Bounds on ground-state correlations in the t–J model on the dimerized chain at n = 1/3

Spin-½ electrons move on an infinite one-dimensional lattice with sites A and B in each cell, and the operators c are projected so that no site is doubly occupied. Each cell's bonds, with the far end's cell offset in brackets, are of two types:
  α (strong): A–B, with t = 1, J = 0.4
  β (weak): B–A(1), with t = 0.3, J = 0.04
Each site has two bonds.

  H = Σ_bonds [−t T_ij + J(S_i·S_j − (1/4) n_i n_j)],

with T_ij = Σ_σ (c†_iσ c_jσ + h.c.), n_i = n_i↑ + n_i↓ and S_i the spin at i. There are n = 1/3 electrons per site, or 2/3 per cell, and e is the ground-state energy per site. What can be proved about ⟨S(A0)·S(B0)⟩ and ⟨T(B0,A1)⟩ and about other local means, in any ground state averaged over the translations and point symmetries of H? Sites are named by position, so B1 is site B of cell 1.

Bounds and proved ranges are rounded outwards (lower ends down, upper ends up), and a tiny safety margin can shift even round values. Percentages and ratios come from the printed numbers.

Averaging also over spin rotations changes none of the means bounded here. The state's expectation values (moments) have the given density, and obey four more kinds of constraint. Minimizing and maximizing a mean over all symmetric moments that do so is a semidefinite program, whose dual certifies the range.

Positivity: ⟨O†O⟩ ≥ 0 for every O on one bond, and for all linear combinations of the following. Operators are taken from windows: those of radius 0 to 7, counted in bonds, around the sites B0 A1 hold 2, 4, 6, 8, 10, 12, 14 and 16 sites. The largest supplies c_i. That of radius 4 supplies S_i; n_i; c†_i c_j; c_i c_j; ñ_i c_j; S_i c_j; S_i S_j; S_i c_l. Here a pair i, j is a bond; l is two bonds from i; ñ_i = n_i − 2/3. Adjoints and all spin components are included. Positivity is also imposed for all O on the sites A0 B0 A1 B1. These involve 667 moments and give e ≥ −0.39195.

Energy: a ground state lies below every trial state. Uncorrelated sites, filled at random, have energy −11/1800. A Fermi sea with one fixed spin direction on each site (a net spin of 0.17 per site) gives e ≤ −0.38324. Matrix-product states of bond dimension 16, 40 and 100 give e ≤ −0.38495, −0.38514 and −0.38517. So the moments' energy is held below −0.38517.

Stationarity: ⟨[H, O]⟩ = 0 for every number-conserving O. A search among O of low degree gave twelve independent equations with no new moments, raising the bound to −0.39155.

Stability: the state is a ground state of H − μN for some chemical potential μ, so ⟨O†[H − μN, O]⟩ ≥ 0. This is imposed for linear combinations of one-site operators from the window of radius 4. Since μ is unknown, they have to conserve N. For Hermitian O it is the sum rule ⟨[O, [H, O]]⟩ ≥ 0:
  O = n(A1) gives ⟨T(A1,B1)⟩ + 0.3⟨T(B0,A1)⟩ ≥ 0;
  O = Sᶻ(A1) gives 0.25⟨T(A1,B1)⟩ − (4/15)⟨S(A1)·S(B1)⟩ + 0.075⟨T(B0,A1)⟩ − (2/75)⟨S(B0)·S(A1)⟩ ≥ 0.

The table has the proved ranges as constraints are added, and then as some are weakened again.
constraints | ⟨S(A0)·S(B0)⟩ | ⟨T(B0,A1)⟩ | seconds
single bonds and energy | −0.0452 to 0.0121 | 0.322 to 0.667 | <0.1
positivity and energy | −0.0169 to 0.0044 | 0.336 to 0.510 | 3
+ stationarity | −0.0117 to 0.0028 | 0.372 to 0.466 | 3
+ stability | −0.0117 to 0.0028 | 0.372 to 0.466 | 3
no energy ceiling | −0.2501 to 0.0736 | −0.001 to 0.640 | 2
no energy ceiling and no stability | −0.2501 to 0.0834 | −0.644 to 0.640 | 3
For ⟨S(A0)·S(B0)⟩, stationarity narrows the range by 32%. With no ceiling it is 22 times as wide. For ⟨T(B0,A1)⟩, stationarity narrows the range by 46%. With no ceiling it is 6.8 times as wide, and there stability cuts 50% of the range.

With all constraints, the proved ranges are these, beside uncertified values.
mean | bonds apart | proved range | best trial state | mean field
⟨T(B0,A1)⟩ | 1 | 0.372 to 0.466 | 0.395 | 0.386
⟨T(A0,B0)⟩ | 1 | 0.624 to 0.657 | 0.647 | 0.651
⟨T(A0,A1)⟩ | 2 | 0.284 to 0.398 | 0.333 | 0.276
⟨T(B0,A2)⟩ | 3 | −0.158 to 0.299 | 0.153 | −0.097
⟨T(A0,B1)⟩ | 3 | 0.161 to 0.356 | 0.274 | 0.162
⟨S(A0)·S(B0)⟩ | 1 | −0.0117 to 0.0028 | −0.0037 | 0.0013
⟨S(B0)·S(A1)⟩ | 1 | −0.055 to 0.022 | −0.034 | 0.018
⟨S(A0)·S(A1)⟩ | 2 | −0.065 to 0.025 | −0.041 | 0.023
⟨S(A0)·S(B1)⟩ | 3 | −0.081 to 0.030 | −0.045 | 0.026
⟨S(B0)·S(A2)⟩ | 3 | −0.127 to 0.116 | −0.028 | 0.027
⟨n(A0) n(B0)⟩ | 1 | 0.001 to 0.018 | 0.007 | 0.005
⟨n(B0) n(A1)⟩ | 1 | 0.049 to 0.089 | 0.074 | 0.074
⟨n(A0) n(A1)⟩ | 2 | 0.073 to 0.103 | 0.092 | 0.092
⟨n(B0) n(A2)⟩ | 3 | 0.066 to 0.165 | 0.108 | 0.109
⟨n(A0) n(B1)⟩ | 3 | 0.067 to 0.131 | 0.104 | 0.105
⟨n(A0) n(A2)⟩ | 4 | 0.065 to 0.156 | 0.106 | 0.106

The sign of the spin correlation is left open for ⟨S(A0)·S(B0)⟩, ⟨S(B0)·S(A1)⟩, ⟨S(A0)·S(A1)⟩, ⟨S(A0)·S(B1)⟩ and ⟨S(B0)·S(A2)⟩. The ranges prove, for instance, ⟨T(A0,B0)⟩ > ⟨T(B0,A1)⟩ and ⟨n(B0) n(A1)⟩ > ⟨n(A0) n(B0)⟩. They exclude the mean-field value of ⟨T(A0,A1)⟩. The energy itself is known to 1.7% of the 0.37906 gained over the uncorrelated sites: −0.39155 ≤ e ≤ −0.38517.